Partition function of an Ising spin glass on a sawtooth ring of 8 triangles

Spins σ = ±1 on sites a to p have H = −ΣJσσ′ over 24 bonds.
J = 1: ab, ac, bc, ce, de, ef, fg, gh, gi, ij, jk, kl, km, mn, no, op
J = −1: ao, ap, cd, eg, hi, ik, lm, mo
Bound ln Z at kT = 1.

Bounds are rounded outwards (lower ones down, upper ones up), and the gaps between them come from the printed numbers.

As a trial state, keep only the tree ac, ao, bc, ce, de, eg, fg, gi, hi, ik, jk, kl, km, no, op. Correlations multiply along it, with t = tanh(1) = 0.7616, so the other bonds' J⟨σσ⟩ are: ab via c, t²; ap via o, t²; cd via e, −t²; ef via g, −t²; gh via i, −t²; ij via k, −t²; lm via k, −t²; mn via kigecao, −t⁸; mo via kigeca, t⁷. Gibbs–Bogoliubov adds (−3t² + t⁷ − t⁸)/T to 16 ln 2 + 15 ln cosh(1), so ln Z ≥ 15.892. Retuning the tree's correlations gives 17.280, with kl moving most, to 0.46.

If a random tree contains each bond with probability ρ, then H is the mean of tree models with couplings J/ρ, and convexity bounds ln Z from above. With the two trees
ab, ac, ce, de, ef, eg, gh, gi, ik, jk, kl, km, mn, mo, op
ab, ao, ap, bc, cd, ce, eg, fg, hi, ij, ik, km, lm, mo, no
equally likely, ln Z ≤ 16 ln 2 + 6 ln cosh(1) + 9 ln cosh(2) ≤ 25.619. Over all 34,992 spanning trees, ρ is the effective resistance: 7/12 on ac, ao, ce, eg, gi, ik, km, mo; 31/48 on ab, ap, bc, cd, de, ef, fg, gh, hi, ij, jk, kl, lm, mn, no, op. That gives 25.299.

Any n sites can hold Σρ ≤ n − 1, and within that limit the best ρ evens out |J|/ρ. The densest part is the whole graph, with Σ|J| = 24 for 15 tree bonds. So ln Z ≤ 16 ln 2 + 15 ln cosh(8/5) ≤ 25.293, whatever the signs.

Splitting Z by the relative signs of some spins merges them into one, which feels the sum of their fields. Each line bounds one branch's ln Z with its own best ρ, after any constant ΣJσσ′/T among the merged spins.
c = d: field a + b + 2e; −1 + 15 ln 2 + ln cosh(2) + 13 ln cosh(21/13) ≤ 23.2153
c = −d: field a + b; 1 + 15 ln 2 + 14 ln cosh(3/2) ≤ 23.3734
c = d = b: field 2a + 2e; 14 ln 2 + 2 ln cosh(2) + 11 ln cosh(18/11) ≤ 23.1387
c = d = −b: field 2e; −2 + 14 ln 2 + ln cosh(2) + 12 ln cosh(3/2) ≤ 19.2944
c = −d = b: field 2a; 2 + 14 ln 2 + ln cosh(2) + 12 ln cosh(3/2) ≤ 23.2944
c = −d = −b: field 0; 14 ln 2 + 12 ln cosh(3/2) ≤ 19.9694
c = d = b = a: field 2e − o − p; 2 + 13 ln 2 + ln cosh(2) + 11 ln cosh(18/11) ≤ 23.121
c = d = b = −a: field 2e + o + p; −2 + 13 ln 2 + ln cosh(2) + 11 ln cosh(18/11) ≤ 19.121
c = d = −b = a: field 2e − o − p; −2 + 13 ln 2 + ln cosh(2) + 11 ln cosh(18/11) ≤ 19.121
c = d = −b = −a: field 2e + o + p; −2 + 13 ln 2 + ln cosh(2) + 11 ln cosh(18/11) ≤ 19.121
c = −d = b = a: field −o − p; 4 + 13 ln 2 + 12 ln cosh(3/2) ≤ 23.277
c = −d = b = −a: field o + p; 13 ln 2 + 12 ln cosh(3/2) ≤ 19.277
c = −d = −b = a: field −o − p; 13 ln 2 + 12 ln cosh(3/2) ≤ 19.277
c = −d = −b = −a: field o + p; 13 ln 2 + 12 ln cosh(3/2) ≤ 19.277
The table sums Z over these branches and those of further splits, giving each its own retuned tree for the lower bound. The spins are picked greedily for the upper bound, in an untimed search. Gaps are relative to ln Z − 16 ln 2, which by enumeration is 7.646.
spins merged | ln Z ≥ | ln Z ≤ | gap | time
cd | 17.545 | 23.991 | 84% | 0.1 s
cdb | 17.557 | 23.942 | 84% | 0.2 s
cdba | 17.556 | 23.949 | 84% | 0.4 s
cdbap | 17.577 | 23.900 | 83% | 0.7 s
cdbapo | 17.577 | 23.906 | 83% | 1 s
cdbapon | 17.820 | 22.782 | 65% | 2 s
cdbapone | 17.819 | 22.916 | 67% | 4 s

Of eight rings of 3 bonds, cde, efg, ghi, ijk, klm and mno are frustrated. Enumeration gives the levels −12 (×730), −8 (×5824), −4 (×16552), 0 (×20896), … and ln Z = 18.736. Bethe's choice ρ = 1 gives 21.501. At other temperatures, without branching, ln Z is bounded as follows.
T | tree ≥ | exact | reweighted ≤
4 | 11.53 | 11.77 | 12.26
2 | 12.84 | 13.54 | 15.46
1/2 | 28.28 | 30.60 | 48.72
1/4 | 52.85 | 54.59 | 96.70